Where Temple's bound loses for ¹A₁, ³B₂ and ¹B₂ in LiHe₂H⁶⁺ (centred triangle, R = 1.25 bohr)

Two electrons move in the continuum around fixed nuclei: He(1), He(2) and H form an equilateral triangle, at a distance R from Li at its centre, where R = 1.25. In atomic units Ĥ = h₁ + h₂ + 1/r₁₂, with h = −∇²/2 − 3/r_Li − 2/r_He(1) − 2/r_He(2) − 1/r_H. Energies omit the nuclear repulsion, 3/1.25 + 2·6/1.25 + 2·2/2.165 + 4/2.165 ≈ 15.695. The point group is C2v, with Li at (0, 0, 0.16), He(1) at (0, 1.08, −0.47), He(2) at (0, −1.08, −0.47) and H at (0, 0, 1.41). In each of the sectors ¹A₁ (totally symmetric), ³B₂ (transforming like y) and ¹B₂, the levels are E₀ ≤ E₁ ≤ …, with each multiplet counted once. How is a trial function's residual spread over kinetic energy, and what does weighting it gain?

Bounds are rounded outwards (lower ones and ρ down, upper ones up), and gaps and percentages come from the printed numbers. Gaps, w and w·m are rounded up, and shares of ‖r‖² down.

Certified lower bounds on the levels of h include −8.538 (1a₁), −5.732 (1b₂), −5.436 (2a₁), −4.372 (3a₁), −3.425 (2b₂) and −2.728 (3b₂). Their sums bound the levels of Ĥ, as the repulsion is positive. Bazley's projection, 1/r₁₂ ≥ (Q r₁₂ Q)⁻¹ with Q spanned by the pairs of 37 orbitals, restores part of it:

sector | some low configurations without repulsion | Bazley's E₀ ≥ | Bazley's E₁ ≥
¹A₁ | (1a₁)² −17.076, 1a₁ 2a₁ −13.974, 1a₁ 3a₁ −12.910 | −15.520 | −13.007
³B₂ | 1a₁ 1b₂ −14.270, 1a₁ 2b₂ −11.963, 1a₁ 3b₂ −11.266 | −13.488 | −11.258
¹B₂ | 1a₁ 1b₂ −14.270, 1a₁ 2b₂ −11.963, 1a₁ 3b₂ −11.266 | −13.366 | −11.223

For a normalized ψ of K symmetrized correlated Gaussians, λ = ⟨Ĥ⟩ is an upper bound and r = (Ĥ − λ)ψ is the residual. If λ < ρ ≤ E₁, then (Ĥ − E₀)(Ĥ − ρ) ≥ 0, which gives Temple's E₀ ≥ λ − ‖r‖²/(ρ − λ). Even with half its kinetic energy, h is certified to stay above −14.3. So with T the electrons' kinetic energy and any s > 0, Ĥ + c ≥ (T + s)/2 for c = 28.6 + s/2. Dividing the product by Ĥ + c discounts the residual's short wavelengths, and gives the weighted bound E₀ ≥ λ − μ(ρ + c)/(ρ − λ) for a certified μ ≥ 2⟨r|(T + s)⁻¹|r⟩. Both norms are rounded up far enough to cover the rounding of λ.

Both norms come from m(t) = ⟨r|exp(−tT)|r⟩, in which kinetic energies above about 1/t are damped: ‖r‖² = m(0), and μ must be at least 2∫exp(−st)m(t)dt over t > 0. That integrand is convex, so trapezoids overestimate it, and any μ ≥ Σ w·m will do. The weight w is exp(−st) times the lengths of the intervals beside t, with 2/s for the unbounded one. Each sector's first table has m for several bases, and that sum for the largest, all rounded up. Its second compares some smaller bases' gaps with their error, estimated by the height δ of their λ above the best one.

¹A₁ has ρ = −13.007, s = 5 and c = 31.1:

t | m, K = 16 | m, K = 64 | m, K = 256 | w | w·m
0 | 8.44 | 2.08 | 0.324 | 1.00×10⁻⁶ | 3.24×10⁻⁷
1×10⁻⁶ | not computed | not computed | 0.0154 | 5.00×10⁻⁶ | 7.70×10⁻⁸
5×10⁻⁶ | not computed | not computed | 0.00469 | 1.90×10⁻⁵ | 8.92×10⁻⁸
2×10⁻⁵ | not computed | 0.221 | 0.00197 | 9.50×10⁻⁵ | 1.88×10⁻⁷
0.0001 | 2.20 | 0.0744 | 0.000740 | 0.000480 | 3.56×10⁻⁷
0.0005 | 0.911 | 0.0211 | 0.000276 | 0.00190 | 5.25×10⁻⁷
0.002 | 0.389 | 0.00764 | 0.000110 | 0.00941 | 1.04×10⁻⁶
0.01 | 0.103 | 0.00203 | 2.84×10⁻⁵ | 0.0457 | 1.30×10⁻⁶
0.05 | 0.0204 | 0.000361 | 4.07×10⁻⁶ | 0.148 | 6.03×10⁻⁷
0.2 | 0.00293 | 4.94×10⁻⁵ | 4.05×10⁻⁷ | 0.203 | 8.23×10⁻⁸

The sum is at most 4.59×10⁻⁶. With μ = 4.59×10⁻⁶ and λ = −15.3867954 the gap is 4.59×10⁻⁶·18.093/2.3797954 ≤ 0.0000349, against Temple's 0.324/2.3797954 ≤ 0.137. So E₀ ∈ [−15.3868303, −15.3867954].

K | λ | δ | ‖r‖² | μ | Temple gap/δ | weighted gap/δ
2 | −15.115 | 0.272 | 36.4 | 0.460 | 63 | 15
4 | −15.280 | 0.107 | 25.3 | 0.190 | 104 | 14
8 | −15.350 | 0.0368 | 18.7 | 0.0729 | 217 | 15
32 | −15.3857 | 0.00110 | 3.90 | 0.00273 | 1491 | 19
64 | −15.38666 | 0.000135 | 2.08 | 0.000367 | 6475 | 21

³B₂ has ρ = −11.258, s = 5 and c = 31.1:

t | m, K = 16 | m, K = 64 | m, K = 256 | w | w·m
0 | 8.03 | 1.55 | 0.283 | 1.00×10⁻⁶ | 2.83×10⁻⁷
1×10⁻⁶ | not computed | not computed | 0.0219 | 5.00×10⁻⁶ | 1.10×10⁻⁷
5×10⁻⁶ | not computed | not computed | 0.00699 | 1.90×10⁻⁵ | 1.33×10⁻⁷
2×10⁻⁵ | not computed | 0.202 | 0.00298 | 9.50×10⁻⁵ | 2.84×10⁻⁷
0.0001 | 2.88 | 0.0669 | 0.000987 | 0.000480 | 4.74×10⁻⁷
0.0005 | 1.02 | 0.0192 | 0.000331 | 0.00190 | 6.29×10⁻⁷
0.002 | 0.400 | 0.00759 | 0.000134 | 0.00941 | 1.27×10⁻⁶
0.01 | 0.114 | 0.00246 | 3.92×10⁻⁵ | 0.0457 | 1.80×10⁻⁶
0.05 | 0.0259 | 0.000515 | 6.44×10⁻⁶ | 0.148 | 9.54×10⁻⁷
0.2 | 0.00421 | 5.62×10⁻⁵ | 6.32×10⁻⁷ | 0.203 | 1.29×10⁻⁷

The sum is at most 6.07×10⁻⁶. With μ = 6.07×10⁻⁶ and λ = −13.4627076 the gap is 6.07×10⁻⁶·19.842/2.2047076 ≤ 0.0000547, against Temple's 0.283/2.2047076 ≤ 0.129. So E₀ ∈ [−13.4627623, −13.4627076].

K | λ | δ | ‖r‖² | μ | Temple gap/δ | weighted gap/δ
2 | −13.045 | 0.418 | 28.0 | 0.632 | 37 | 17
4 | −13.329 | 0.134 | 20.8 | 0.213 | 75 | 15
8 | −13.423 | 0.0397 | 13.8 | 0.0765 | 161 | 18
32 | −13.4613 | 0.00141 | 4.03 | 0.00317 | 1297 | 20
64 | −13.46255 | 0.000158 | 1.55 | 0.000391 | 4450 | 22

¹B₂ has ρ = −11.223, s = 5 and c = 31.1:

t | m, K = 16 | m, K = 64 | m, K = 256 | w | w·m
0 | 8.47 | 1.75 | 0.311 | 1.00×10⁻⁶ | 3.11×10⁻⁷
1×10⁻⁶ | not computed | not computed | 0.0341 | 5.00×10⁻⁶ | 1.71×10⁻⁷
5×10⁻⁶ | not computed | not computed | 0.0102 | 1.90×10⁻⁵ | 1.94×10⁻⁷
2×10⁻⁵ | not computed | 0.206 | 0.00363 | 9.50×10⁻⁵ | 3.45×10⁻⁷
0.0001 | 3.02 | 0.0737 | 0.00116 | 0.000480 | 5.57×10⁻⁷
0.0005 | 1.09 | 0.0273 | 0.000420 | 0.00190 | 7.98×10⁻⁷
0.002 | 0.399 | 0.00925 | 0.000164 | 0.00941 | 1.55×10⁻⁶
0.01 | 0.130 | 0.00259 | 4.27×10⁻⁵ | 0.0457 | 1.96×10⁻⁶
0.05 | 0.0269 | 0.000489 | 6.85×10⁻⁶ | 0.148 | 1.02×10⁻⁶
0.2 | 0.00303 | 5.97×10⁻⁵ | 7.12×10⁻⁷ | 0.203 | 1.45×10⁻⁷

The sum is at most 7.06×10⁻⁶. With μ = 7.06×10⁻⁶ and λ = −13.3182908 the gap is 7.06×10⁻⁶·19.877/2.0952908 ≤ 0.0000670, against Temple's 0.311/2.0952908 ≤ 0.149. So E₀ ∈ [−13.3183578, −13.3182908].

K | λ | δ | ‖r‖² | μ | Temple gap/δ | weighted gap/δ
2 | −12.907 | 0.411 | 29.6 | 0.634 | 43 | 18
4 | −13.202 | 0.116 | 21.8 | 0.202 | 95 | 17
8 | −13.281 | 0.0373 | 13.6 | 0.0677 | 177 | 18
32 | −13.3168 | 0.00149 | 4.28 | 0.00344 | 1372 | 22
64 | −13.31812 | 0.000171 | 1.75 | 0.000432 | 4885 | 24

At most 2.72 m(t) of ‖r‖² can lie at kinetic energies T < 1/t, so the rest lies higher. That share is shown for the largest basis, using a lower bound on its ‖r‖². The table also gives the factors by which the error and the two norms fall as K grows, and the enclosure's width relative to the ionization energy (the ion's ground energy, from a separate trial function, less this level's upper bound: −8.534 + 15.386 = 6.852 for ¹A₁, −8.534 + 13.462 = 4.928 for ³B₂, −8.534 + 13.318 = 4.784 for ¹B₂).

sector | share of ‖r‖² | K | δ falls by | μ by | ‖r‖² by | width | seconds for the largest basis
¹A₁ | 1 − 2.72·0.0154/0.323 ≥ 87% at T > 1000000 | 8 → 64 | 273 | 199 | 9.0 | 0.00051% | 110
³B₂ | 1 − 2.72·0.0219/0.282 ≥ 78% at T > 1000000 | 8 → 64 | 251 | 196 | 8.9 | 0.0011% | 110
¹B₂ | 1 − 2.72·0.0341/0.309 ≥ 69% at T > 1000000 | 8 → 64 | 218 | 157 | 7.8 | 0.0014% | 110